19 electrons in a three-dimensional parabolic dot

N = 19 electrons have H = Σ½(pᵢ² + rᵢ²) + ΣV(rᵢⱼ) on ℝ³, in oscillator units, with V = 0.5/r for each of 171 pair distances r. This is Hooke's atom with ω = 4 in atomic units. E is the ground-state energy.

Bounds are rounded outwards (lower ones down, upper ones up), and the constants in the tangent bound in the safe direction. Gaps come from the printed numbers.

Filling shells gives 2 × 1.5 + 6 × 2.5 + 11 × 3.5 = 56.5 for V = 0, of which 55 is internal. Keeping fractions x of the internal kinetic energy and y of the trap leaves 55√(xy).

Tangent: convexity in r² gives 1/r ≥ 3/(2 × 2.85) − r²/(2 × 2.85³). Over 171 pairs that uses 19 × 0.5/2.85³ ≤ 0.41039 of the trap, so E ≥ 1.5 + 55√0.58961 + 128.25/2.85, at least 88.73.

Pairs: give them 0.1 of the kinetic energy and 0.49 of the trap, as 0.2p²/19 + 0.49r²/38 + 0.5/r each. Its levels are certified to be at least 0.2996 if even and 0.3026 if odd, and the Young diagram [2⁹,1] allows the most even pairs, (171 − 72)/2 = 49.5. So E ≥ 1.5 + 55√(0.9 × 0.51) + 49.5 × 0.2996 + 121.5 × 0.3026 ≥ 90.35. Giving them everything, as Hall and Post do, yields 84.06.

Onsager: centre a countercharge 19 on the centre of mass, ρ = 0, filling a ball of radius 2.75. Its potential is at least 28.5(1 − ρ²/22.6875)/2.75, and its self-energy is 216.6/2.75. Spreading each electron in a ball of radius 2.75/∛19 costs at most 0.9∛19/2.75. As field energy is positive, ΣV + 0.45680 × ½Σρᵢ² ≥ 0.5 × (118.145 − 16.593) up to rounding, so E ≥ 1.5 + 55√0.54320 + 50.776, at least 92.81.

From above, average the C(12, 11) determinants of least quanta at internal frequency Ω. By relative quanta q, with 1/r in units of √(Ω/2π):
q | pairs | ⟨1/r⟩ | product
0 | 341/16 | 2 | 42.625
1 | 657/8 | 4/3 | 109.500
2 | 47/2 | 7/6 | 27.417
3 | 315/8 | 1 | 39.375
4 | 75/16 | 11/12 | 4.297
The sum is 223.214, so the energy is 1.5 + 27.5(Ω + 1/Ω) + 44.525√Ω, and Ω = 0.71 gives E ≤ 97.28.

Relative to the shift 97.28 − 56.5, the gaps are 21% for the tangent, 17% for pairs and 11% for Onsager, so 92.81 ≤ E ≤ 97.28.

For other N:
N | free | tangent point | tangent bound | radius | Onsager | Ω | upper
9 | 21.5 | 2.45 | 29.18 | 2.4 | 29.60 | 0.8 | 31.27
18 | 53 | 2.8 | 82.04 | 2.75 | 85.58 | 0.72 | 89.76
20 | 60 | 2.85 | 95.58 | 2.8 | 100.22 | 0.71 | 104.99
38 | 141 | 3.3 | 257.04 | 3.2 | 277.02 | 0.63 | 287.73